Moment hierarchy for the spin-5/2 Heisenberg model on the stacked honeycomb lattice, J = (0.4, 1)

Spins 5/2 sit on the infinite stacked honeycomb lattice (identical layers directly above each other). Its 3D cell has two sites (A1, A2), and A2(−1,0,0) is A2 shifted by (−1,0,0) cells. Each cell's five bonds form two symmetry classes:
class 1, J₁ = 0.4: A1–A2, A1–A2(−1,0,0), A1–A2(0,−1,0) (in a layer, making sheets)
class 2, J₂ = 1: A1–A1(0,0,1), A2–A2(0,0,1) (between layers, making chains)
H = Σ J Sᵢ·Sⱼ counts each bond once, with ħ = 1. Bound the ground-state energy per site, e.

Bounds and proved ranges are rounded outwards (lower ends down, upper ends up), and a tiny safety margin can shift even round values. Gaps and percentages come from the printed numbers.

Let c₁, c₂ be the means of ⟨S·S⟩ over each class. Then e = 0.6 c₁ + c₂. Squares give a first bound. Their four-spin terms cancel by S×S = iS, and an unbonded pair is given its extreme S·S.
Let S be A1's spin, and L₁ the sum over A2, A2(−1,0,0), A2(0,−1,0) and L₂ the sum over A1(0,0,1), A1(0,0,−1). For U = −8.7 S − L₁ − 2.5 L₂ + iS×(0.4 L₁ + L₂) and V = 21.7 + S·(0.4 L₁ + L₂),
  0 ≤ U†·U + V² = 1133.1775 + 40.76 S·L₁ + 98.3 S·L₂ + 2.4 L₁² + 12L₁·L₂ + 15L₂².
On average S·L₁ = 3c₁, S·L₂ = 2c₂, L₁² ≤ 63.75, L₁·L₂ ≤ 37.5 and L₂² ≤ 30, so 122.28 c₁ + 196.6 c₂ ≥ −2186.1775.
Multiplying by 0.004907 gives e ≥ −10.72758 + R, with the remainder R = −0.00003 c₁ + 0.03529 c₂ (rounded away from zero). Since c₁ ≤ 25/4 and c₂ ≥ −35/4, R ≥ −0.30898. So e ≥ −11.0366.

Any state bounds e from above. These repeat a unit along the given cell vectors, perhaps with commuting or disjoint gates on top, so that interval arithmetic can evaluate them on the infinite lattice.
optimized unit | repeated by | e ≤
four unentangled spins | (1,0,0) (0,1,0) (0,0,2) | −10 + 10⁻⁶
four spins with 10 commuting gates exp(−iθSᶻSᶻ), one a bond, in local axes | (1,0,0) (0,1,0) (0,0,2) | −10.4995
two 6-site and two 4-site clusters | (2,−1,−2) (1,0,2) (1,−2,0) | −10.3499
two 6-site and two 4-site clusters joined by four 2-site gates | (2,−1,−2) (1,0,2) (1,−2,0) | −10.4429

The matrix ⟨P†Q⟩ over any list of operators is positive semidefinite in every state. A ground state averaged over symmetries keeps its energy, so entries can be equated under translations and 24 point operations, and many vanish or coincide by spin symmetries and time reversal. Optimizing over the remaining entries, or moments, is a semidefinite program, whose dual certificate is verified in interval arithmetic. The list is centred on A1, with 1 included, and reach is the sum of an operator's sites' distances from the centre, in bonds. For example, with A1, A2, A1(0,0,1) as sites 0 to 2, the matrix's real part, summed over components, includes
P \ Q | S₀ | S₁ | S₂ | iS₀×S₁ | iS₀×S₂
S₀ | 35/4 | c₁ | c₂ | −c₁ | −c₂
S₁ | c₁ | 35/4 | ⟨S₁·S₂⟩ | c₁ | 0
S₂ | c₂ | ⟨S₁·S₂⟩ | 35/4 | 0 | c₂
iS₀×S₁ | −c₁ | c₁ | 0 | 1225/16 − c₁ − ⟨(S₀·S₁)²⟩ | (35/4)⟨S₁·S₂⟩ − Re⟨(S₀·S₁)(S₀·S₂)⟩
iS₀×S₂ | −c₂ | 0 | c₂ | (35/4)⟨S₁·S₂⟩ − Re⟨(S₀·S₁)(S₀·S₂)⟩ | 1225/16 − c₂ − ⟨(S₀·S₂)²⟩

rung | operators added (how many) | moments | e ≥ | relative gap to −10.4995 | uncertified c₁, c₂ | seconds
1 | Sᵢ to reach 1 (6) | 5 | −14.0001 | 33% | −8.75, −8.75 | <0.1
2 | Sᵢ to reach 4 (99) | 74 | −14.0001 | 33% | −8.75, −8.75 | <0.1
3 | Sᵢ·Sⱼ on bonds to reach 7 (170) | 272 | −14.0001 | 33% | −8.75, −8.75 | 0.4
4 | Sᵢ×Sⱼ on bonds to reach 5 (75) | 437 | −10.6805 | 1.7% | −6.29, −6.90 | 1
5 | rank-2 SᵢSⱼ on bonds to reach 5 (75) | 437 | −10.6804 | 1.7% | −6.29, −6.90 | 1
6 | products of spins two steps apart to reach 2 (72) | 856 | −10.6467 | 1.4% | −6.25, −6.90 | 2
7 | three-spin products to reach 2 (40) | 1068 | −10.6346 | 1.3% | −6.25, −6.88 | 2
8 | Sᵢ to reach 5 (176); Sᵢ·Sⱼ on bonds to reach 9 (325); Sᵢ×Sⱼ on bonds to reach 7 (170); rank-2 SᵢSⱼ on bonds to reach 9 (325); three-spin products to reach 4 (144) | 3327 | −10.6153 | 1.1% | −6.24, −6.87 | 44
Rank 2 is the symmetric traceless part of the tensor product, and pairs two steps apart get all three products. Three-spin products live on connected triples, as Sᵢ(Sⱼ·Sₖ) and Sᵢ·(Sⱼ×Sₖ). The levels of a two-arm star require 2c₂ ≥ −15, but rungs 1, 2 and 3 have −17.50, −17.50 and −17.50. Rung 4 has −13.80. Here and below, a list inherits the bound of any list that it contains, where that is higher than its own solve gave.

Starting from rung 7's −10.6346, each group of operators is either dropped or extended by one shell, and the extensions' gains were used to choose rung 8:
operators | e ≥ if dropped | next reach (how many) | moments | e ≥ if extended
Sᵢ | −10.7330 | 5 (176) | 1353 | −10.6259
Sᵢ·Sⱼ on bonds | −10.6479 | 9 (325) | 1393 | −10.6346
Sᵢ×Sⱼ on bonds | −10.7012 | 7 (170) | 1479 | −10.6224
rank-2 SᵢSⱼ on bonds | −10.6346 | 7 (170) | 1479 | −10.6346
products of spins two steps apart | −10.6469 | 4 (321) | 1970 | −10.6312
three-spin products | −10.6467 | 3 (120) | 1431 | −10.6286
Dropping Sᵢ costs most, 0.0984 or 73% of that rung's gap. Of the extensions that were run, that of Sᵢ×Sⱼ on bonds gains most, 0.0122 or 9.0% of that rung's gap.

Rung 8 raises the −11.0366 worked out above to −10.6153, with a separate certificate that isn't printed. So −10.6153 ≤ e ≤ −10.4995, which is 0.4995 to 0.6153 below the unentangled state's −10. Quantum Monte Carlo on 864 sites at temperature 1/20 gives an uncertified −10.5933 ± 0.0020, 19% of the way from the lower bound to the upper. Minimizing and maximizing a mean under rung 7 and e ≤ −10.4995 bounds it too.
symmetry-averaged mean | rung 8, uncertified | best trial state | proved range
c₁ | −6.238 | −6.244 | −6.595 to −5.678
c₂ | −6.872 | −6.753 | −7.093 to −6.542
S·S on A1–A2(0,0,1) (2 steps) | 5.937 | not run | 5.457 to 6.189
S·S on A1–A1(1,0,0) (2 steps) | 5.781 | not run | 4.927 to 6.163
S·S on A1–A2(1,−1,0) (3 steps) | −5.757 | not run | −6.401 to −4.520
S·S on A1–A1(1,0,1) (3 steps) | −5.783 | not run | −6.244 to −4.919
S·S on A1–A2(1,−1,1) (4 steps) | 5.742 | not run | not run

At other values of the spin S, rung 7 and a state with commuting gates, its repeating unit and angles chosen afresh for each row, give these bounds, beside the rung's uncertified means, all divided by S²:
S | e/S² ≥ | e/S² ≤ | relative gap | c₁ | c₂ | S·S on A1–A2(0,0,1)
1/2 | −2.2039 | −2.0560 | 7.2% | −0.91 | −1.66 | 0.73
1 | −1.8732 | −1.8094 | 3.5% | −0.99 | −1.28 | 0.87
3/2 | −1.7750 | −1.7360 | 2.2% | −1.00 | −1.18 | 0.92
2 | −1.7286 | −1.7006 | 1.6% | −1.00 | −1.13 | 0.94
3 | −1.6839 | −1.6662 | 1.1% | −1.00 | −1.08 | 0.96